Two-electron density-matrix bounds for CrO₄²⁻, (10e, 11o)

The model geometry is Td, with these bond lengths in Å: each Cr–O 1.65. H is the Coulomb Hamiltonian of 10 electrons in the 11 natural orbitals of a ¹A₁ CASSCF/cc-pVDZ solution, with 24 inner orbitals (11 a₁, 1 a₂, 6 b₁, 6 b₂) kept full. This finite model is defined by its integrals in double precision, and its lower bounds say nothing about the continuum.

Orbitals (C2v labels; main atomic weights; outer means beyond the valence shells):
1 (a₁): π(Cr–O); O1/O2 2p 43%, Cr 3d 33%
2 (a₂): π(Cr–O); O3/O4 2p 53%, Cr 3d 32%
3 (b₂): σ(Cr–O1, Cr–O2); O1/O2 2p 50%, Cr 3d 40%
4 (a₁): σ(Cr–O3, Cr–O4); O3/O4 2p 52%, Cr 3d 38%
5 (b₁): σ(Cr–O3, Cr–O4); O3/O4 2p 60%, Cr 3d 38%
6 (b₁): σ*(Cr–O3, Cr–O4); Cr 3d 51%, O3/O4 2p 34%
7 (a₁): σ*(Cr–O); Cr 3d 50%, O3/O4 2p 26%
8 (b₂): σ*(Cr–O1, Cr–O2); Cr 3d 52%, O1/O2 2p 33%
9 (a₂): π*(Cr–O); Cr 3d 64%, O3/O4 2p 19%
10 (a₁): π*(Cr–O); Cr 3d 64%, O1/O2 2p 20%
11 (a₁): outer

The determinant Φ with occupations |22222000000⟩ lies at −1342.4106 hartree. E is H's lowest singlet eigenvalue, in millihartree (mEh) from there, and −E will be called the correlation energy. How closely does each positivity condition bound E, and what does it forbid?

Energy bounds are rounded outwards (lower ones down, upper ones up). The gaps and percentages that follow come from the printed numbers, and are rounded down where marked ≥.

⟨H⟩ is linear in the one- and two-electron density matrices (the moments), so its minimum under conditions that every state obeys is a lower bound, here certified in interval arithmetic. The minimizing moments are called the optimum. With annihilators a, occupations n = a†a and their total N, ⟨B†B⟩ ≥ 0 for any linear combination B of monomials aa (D), a†a† (Q) or a†a (G). For aaa (T1) or a†aa (T2), the three-electron terms cancel in ⟨B†B + BB†⟩ ≥ 0. The moments are spin-invariant, and obey the sum rules ⟨X(N − 10)⟩ = ⟨XS_z⟩ = 0 for X = 1 or a†a. So the 10 electrons form 15 singlet and 30 triplet pairs, and the 12 holes 21 and 45. The 1,045 distinct moments fill blocks of these sizes.
operators | A₁ | A₂ | B₁ | B₂
D, Q, spin 0 | 24 | 14 | 14 | 14
D, Q, spin 1 | 13 | 14 | 14 | 14
G, spin 0 | 37 | 28 | 28 | 28
G, spin 1 | 37 | 28 | 28 | 28
T1, spin 1/2 | 116 | 108 | 108 | 108
T1, spin 3/2 | 33 | 44 | 44 | 44
T2, spin 1/2 | 353 | 326 | 326 | 326
T2, spin 3/2 | 149 | 152 | 152 | 152

H couples Φ by V = 238 mEh to a function with occupations |22211110000⟩ that lies Δ = 1202 above it, so those two alone reach about Δ/2 − √(V² + Δ²/4) = −45. Full CI (15,456 ¹A₁ functions) gives a state Ψ with the leading weights |22222000000⟩ 0.840, |22211110000⟩ 0.019, |12122001010⟩ 0.013, |21212010100⟩ 0.012, |22220200000⟩ 0.011, |21221100100⟩ 0.0097 and occupations 1.945, 1.942, 1.933, 1.915, 1.911, 0.087, 0.083, 0.067, 0.058, 0.054, 0.004. Ψ proves E ≤ −274.23 and is numerically exact, so a lower bound's gap to that is its own slack. Among cheaper upper bounds, CISD (139 functions) gives −223, CISDT (895 functions) gives −240 and CISDTQ (3,463 functions) gives −261.9.

In the ladder, Pauli caps each spin orbital at one electron. An eigenvalue is the least value of a condition's mean square over B with coefficients of norm 1, and the last column has those below −10⁻⁵ of the next two conditions, at each optimum.
conditions | E ≥ | gap | gap over −E | seconds | eigenvalues
D | −4048 | 3773.77 | 1376% | 1.2 | Q −2.0, G −12
D+Pauli | −3980 | 3705.77 | 1351% | 1.2 | Q −1.0, G −7.0
DQ | −3159 | 2884.77 | 1052% | 1.1 | G −4.0, T1 −0.50
DG | −300.9 | 26.67 | 9.7% | 1.2 | Q −0.064, T1 −0.064
DQG | −297.1 | 22.87 | 8.3% | 1.4 | T1 −0.0072, T2 −0.012
DQG+T1 | −290.79 | 16.56 | 6.0% | 4.4 | T2 −0.0043
DQG+T2 | −277.08 | 2.85 | 1.0% | 31 | –
DQG+T1+T2 | −277.08 | 2.85 | 1.0% | 40 | –

D alone lets orbital 5 [σ(Cr–O3, Cr–O4)] hold 3.01 electrons, and Pauli closes 1.8% of the D gap.

The D+Pauli optimum violates Q, for example on orbitals 2 [π(Cr–O)] and 5 [σ(Cr–O3, Cr–O4)]. For B = a†₂↑a†₅↓, B†B = (1−n₂↑)(1−n₅↓) = 1 − n₂↑ − n₅↓ + n₂↑n₅↓ has the mean 0.006 in Ψ, but −0.848 in that optimum. In all, Q closes 22% of the D+Pauli gap. Imposing this inequality alone gives E ≥ −3958, or 2.7% of the gain from Q. All of Q on these 2 orbitals gives E ≥ −3933, or 5.7% of that gain.

The DQ optimum violates G, for example on orbitals 3 [σ(Cr–O1, Cr–O2)], 5 [σ(Cr–O3, Cr–O4)], 6 [σ*(Cr–O3, Cr–O4)] and 8 [σ*(Cr–O1, Cr–O2)]. Take B₁ = a†₅↑a₈↑ and B₂ = a†₆↑a₃↑.
rounded mean of | Ψ | DQ
B₁†B₁ = (1−n₅↑)n₈↑ = n₈↑ − n₅↑n₈↑ | 0.004 | 0.270
B₂†B₂ = n₃↑(1−n₆↑) = n₃↑ − n₃↑n₆↑ | 0.926 | 0.218
B₁†B₂ = a†₈↑a₅↑a†₆↑a₃↑ = a†₆↑a†₈↑a₅↑a₃↑ | −0.026 | −1.428
In the last column the cross term's size exceeds the Cauchy–Schwarz limit √(0.270×0.218) = 0.243. For B = B₁ + B₂, ⟨B†B⟩ = 0.270 + 0.218 − 2×1.428 = −2.368, against 0.878 in Ψ. In all, G closes 99.2% of the DQ gap. Imposing this 2×2 block alone gives E ≥ −3151, or 0.3% of the gain from G. All of G on these 4 orbitals gives E ≥ −3141, or 0.6% of that gain.

The DG optimum violates Q, for example on orbitals 4 [σ(Cr–O3, Cr–O4)] and 7 [σ*(Cr–O)]. Take B₁ = a†₇↑a†₇↓ and B₂ = a†₄↑a†₄↓.
rounded mean of | Ψ | DG
B₁†B₁ = (1−n₇↑)(1−n₇↓) = 1 − n₇↑ − n₇↓ + n₇↑n₇↓ | 0.931 | 0.929
B₂†B₂ = (1−n₄↑)(1−n₄↓) = 1 − n₄↑ − n₄↓ + n₄↑n₄↓ | 0.014 | 0.007
B₁†B₂ = a₇↓a₇↑a†₄↑a†₄↓ = a†₄↑a†₄↓a₇↓a₇↑ | −0.094 | −0.117
In the last column the cross term's size exceeds the Cauchy–Schwarz limit √(0.929×0.007) = 0.081. For B = B₁ + 6B₂, ⟨B†B⟩ = 0.929 + 36×0.007 − 12×0.117 = −0.223, against 0.307 in Ψ. In all, Q closes 14% of the DG gap. Imposing this 2×2 block alone gains next to nothing. All of Q on these 2 orbitals gains next to nothing.

The DQG optimum violates T1, for example on orbitals 5 [σ(Cr–O3, Cr–O4)], 6 [σ*(Cr–O3, Cr–O4)] and 7 [σ*(Cr–O)]. Take B₁ = a₇↓a₇↑a₅↑ and B₂ = a₆↓a₆↑a₅↑ (braces are anticommutators).
rounded mean of | Ψ | DQG
{B₁†, B₁} = n₅↑n₇↑n₇↓ + (1−n₅↑)(1−n₇↑)(1−n₇↓) = 1 − n₅↑ − n₇↑ − n₇↓ + n₅↑n₇↑ + n₅↑n₇↓ + n₇↑n₇↓ | 0.0360 | 0.0432
{B₂†, B₂} = n₅↑n₆↑n₆↓ + (1−n₅↑)(1−n₆↑)(1−n₆↓) | 0.0072 | 0.0029
{B₁†, B₂} = [n₅↑ + (1−n₅↑)]a†₇↑a†₇↓a₆↓a₆↑ = a†₇↑a†₇↓a₆↓a₆↑ | 0.0103 | 0.0157
In the last column the cross term's size exceeds the Cauchy–Schwarz limit √(0.0432×0.0029) = 0.0112. For B = B₁ − 2B₂, ⟨B†B + BB†⟩ = 0.0432 + 4×0.0029 − 4×0.0157 = −0.0080, against 0.0236 in Ψ. In all, T1 closes 28% of the DQG gap. Imposing this 2×2 block alone gains next to nothing. All of T1 on these 3 orbitals gains next to nothing.

The DQG optimum violates T2, for example on orbitals 1 [π(Cr–O)], 7 [σ*(Cr–O)] and 10 [π*(Cr–O)]. For B = a†₇↓a₁₀↑a₁↑, {B†, B} = n₁↑(1−n₇↓)n₁₀↑ + (1−n₁↑)n₇↓(1−n₁₀↑) = n₇↓ − n₁↑n₇↓ + n₁↑n₁₀↑ − n₇↓n₁₀↑ has the mean 0.0016 in Ψ, but −0.0016 in that optimum. In all, T2 closes 88% of the DQG gap. Imposing this inequality alone gains next to nothing. All of T2 on these 3 orbitals gains next to nothing.

The DQG+T1 optimum violates T2, for example on orbitals 6 [σ*(Cr–O3, Cr–O4)], 7 [σ*(Cr–O)], 10 [π*(Cr–O)] and 11 [outer]. Take B₁ = a†₇↓a₁₁↑a₆↑, B₂ = a†₁₁↓a₁₀↑a₆↑, B₃ = a†₁₁↓a₇↑a₆↑ and B₄ = a†₁₁↓a₁₁↑a₆↑.
rounded mean of | Ψ | DQG+T1
{B₁†, B₁} = n₆↑(1−n₇↓)n₁₁↑ + (1−n₆↑)n₇↓(1−n₁₁↑) = n₇↓ − n₆↑n₇↓ + n₆↑n₁₁↑ − n₇↓n₁₁↑ | 0.028281 | 0.031869
{B₂†, B₂} = n₆↑n₁₀↑(1−n₁₁↓) + (1−n₆↑)(1−n₁₀↑)n₁₁↓ | 0.004706 | 0.005537
{B₃†, B₃} = n₆↑n₇↑(1−n₁₁↓) + (1−n₆↑)(1−n₇↑)n₁₁↓ | 0.004027 | 0.005124
{B₄†, B₄} = n₆↑n₁₁↑(1−n₁₁↓) + (1−n₆↑)(1−n₁₁↑)n₁₁↓ | 0.001353 | 0.000564
{B₁†, B₂} = [n₆↑ + (1−n₆↑)]a†₁₁↑a†₁₁↓a₁₀↑a₇↓ = a†₁₁↑a†₁₁↓a₁₀↑a₇↓ | −0.000155 | −0.000470
{B₁†, B₃} = −[n₆↑ + (1−n₆↑)]a†₁₁↑a†₁₁↓a₇↓a₇↑ = −a†₁₁↑a†₁₁↓a₇↓a₇↑ | −0.001774 | −0.003342
{B₁†, B₄} = −[n₆↑n₁₁↑ − (1−n₆↑)(1−n₁₁↑)]a†₁₁↓a₇↓ = (1 − n₆↑ − n₁₁↑)a†₁₁↓a₇↓ | −0.001627 | −0.002380
{B₂†, B₃} = [n₆↑(1−n₁₁↓) − (1−n₆↑)n₁₁↓]a†₁₀↑a₇↑ = (n₆↑ − n₁₁↓)a†₁₀↑a₇↑ | 0.000888 | 0.000962
{B₂†, B₄} = [n₆↑(1−n₁₁↓) − (1−n₆↑)n₁₁↓]a†₁₀↑a₁₁↑ = (n₆↑ − n₁₁↓)a†₁₀↑a₁₁↑ | −0.000203 | −0.000712
{B₃†, B₄} = [n₆↑(1−n₁₁↓) − (1−n₆↑)n₁₁↓]a†₇↑a₁₁↑ = (n₆↑ − n₁₁↓)a†₇↑a₁₁↑ | −0.000539 | −0.001104
For B = B₁ + B₂ + 2B₃ + 9B₄, the last column gives ⟨B†B + BB†⟩ = 0.031869 + 0.005537 + 4×0.005124 + 81×0.000564 − 2×0.000470 − 4×0.003342 − 18×0.002380 + 4×0.000962 − 18×0.000712 − 36×0.001104 = −0.002274, against 0.102490 in Ψ. In all, T2 closes 83% of the DQG+T1 gap. Imposing this 4×4 block alone gains next to nothing. All of T2 on these 4 orbitals gains next to nothing.

The optima's moments, here and above, are uncertified. In this selection, n with no arrow counts both spins, and S is an orbital's spin.
rounded mean of | Ψ | DQG+T1+T2 | DQG+T1 | DQG | DQ
n₁ | 1.945 | 1.943 | 1.936 | 1.936 | 1.000
n₂ | 1.942 | 1.939 | 1.932 | 1.931 | 1.000
n₃ | 1.933 | 1.929 | 1.921 | 1.919 | 1.000
n₄ | 1.915 | 1.913 | 1.904 | 1.900 | 0.975
n₅ | 1.911 | 1.908 | 1.898 | 1.895 | 1.000
n₆ | 0.087 | 0.090 | 0.099 | 0.101 | 1.000
n₇ | 0.083 | 0.086 | 0.094 | 0.097 | 0.997
n₈ | 0.067 | 0.071 | 0.077 | 0.080 | 1.000
n₉ | 0.058 | 0.061 | 0.070 | 0.070 | 1.000
n₁₀ | 0.054 | 0.057 | 0.065 | 0.065 | 0.999
n₁₁ | 0.004 | 0.004 | 0.005 | 0.006 | 0.029
a†₆↑a†₆↓a₅↓a₅↑ | −0.111 | −0.113 | −0.119 | −0.130 | −0.001
a†₈↑a†₈↓a₃↓a₃↑ | −0.104 | −0.105 | −0.115 | −0.121 | 0.000
a†₇↑a†₇↓a₄↓a₄↑ | −0.094 | −0.095 | −0.101 | −0.106 | 0.000
S₂·S₉ | −0.027 | −0.028 | −0.030 | −0.032 | 0.590
S₁·S₁₀ | −0.026 | −0.027 | −0.029 | −0.031 | 0.928

So −277.08 ≤ E ≤ −274.23. CISD provably holds at least 223/297.1 ≥ 75.0% of the correlation energy by DQG, and 223/277.08 ≥ 80.4% by DQG+T1+T2.